Stability against breakup of charges (−1, −1, −1, +3) of masses (2, 2, 1.5, 1)

Four point charges move in continuous three-dimensional space, with H = Σ pᵢ²/2mᵢ + Σᵢ<ⱼ qᵢqⱼ/rᵢⱼ and ħ = 1. Particles 1 to 4 have charges −1, −1, −1, +3 and masses 2, 2, 1.5, 1. E is the bottom of the spectrum, at zero total momentum, with identical particles symmetric in space. Labels such as 14 name groups of particles. Is there a bound state, and by how much?

All bounds are rounded outwards (lower ones down, upper ones up). Percentages come from the printed numbers and, except the first trial function's, are rounded down.

By the HVZ theorem the continuum starts at the lowest breakup into two fragments. A trial energy proves binding only against lower bounds on those. A fragment with no attraction counts as 0, and a pair with attraction −g/r and ν = 1/mᵢ + 1/mⱼ has −g²/(2ν). Triples are bounded below by a verified local energy (Barta) or by their pairs. Upper bounds come from Gaussians or from their own breakups. Rounded outwards:
14, 24: g = 3, ν = 1.5, energy −3
34: g = 3, ν = 5/3, energy −2.7
124: [−5.1720, −5.1595], at least 71% below its pair 14
134, 234: [−4.8727, −4.8620], at least 62% below its pair 14

The breakups, up to symmetry, are:
fragments | their charges | energy
124 + 3 | +1, −1 | [−5.1720, −5.1595]
134 + 2 | +1, −1 | [−4.8727, −4.8620]
13 + 24 | −2, +2 | −3
12 + 34 | −2, +2 | −2.7
123 + 4 | −3, +3 | 0
The lowest is 124 + 3. If the lowest breakup has oppositely charged fragments, their 1/r tail binds them. Here every breakup is of that type. So the system is bound whatever a trial function gives.

A first trial function is exp(−Σ aᵢⱼrᵢⱼ²), with a₁₄ = a₂₄ = 0.76, a₃₄ = 0.36 and the rest zero. Its kinetic energy is (3/2)Σaν ≈ (3/2)(2 × 0.76 × 1.5 + 0.36 × 5/3) ≈ 4.32. Each ⟨1/r⟩ is √(8/(πΩ)), where Ω is the pair's resistance in a network of conductances aᵢⱼ: Ω₁₂ = 2.632, Ω₁₃ = Ω₂₃ = 4.094, Ω₁₄ = Ω₂₄ = 1.316, Ω₃₄ = 2.778. The potential energy is 0.9836 + 2 × 0.7887 − 6 × 1.391 − 3 × 0.9574 ≈ −8.66. The total, about −4.34, is 16% short of −5.1720.

Sums of such Gaussians, symmetrized and with every aᵢⱼ locally optimized as a random search adds terms, under a growing cap on their widths, give in ball arithmetic the upper bounds U. Margins are relative, and rounded down.
Gaussians | U | margin below −5.1720 | below −5.1595 (no proof) | seconds
1 | −5.14 | −0.619% | −0.378% | 0.04
3 | −5.81 | 12.3% | 12.6% | 0.09
8 | −5.98 | 15.6% | 15.9% | 0.3
20 | −6.0280 | 16.5% | 16.8% | 0.9
60 | −6.0353 | 16.6% | 16.9% | 2.3
200 | −6.0358 | 16.7% | 16.9% | 10

U first passes −5.1720 with three Gaussians. The system is bound, by at least 0.863. A separate splitting of H into triples gives E ≥ −6.231, so the binding energy is at most 1.08.

In the last trial state (⟨1/r⟩ is rounded so as to raise the energy, and ⟨r⟩ is uncertified):
pairs | qᵢqⱼ | ⟨1/r⟩ | ⟨r⟩ | ⟨r⟩ of the pair alone
12 | +1 | 1.2112 | 1.09 | –
13, 23 | +1 | 1.0623 | 1.26 | –
14, 24 | −3 | 1.8158 | 0.842 | 0.750
34 | −3 | 1.5040 | 1.03 | 0.833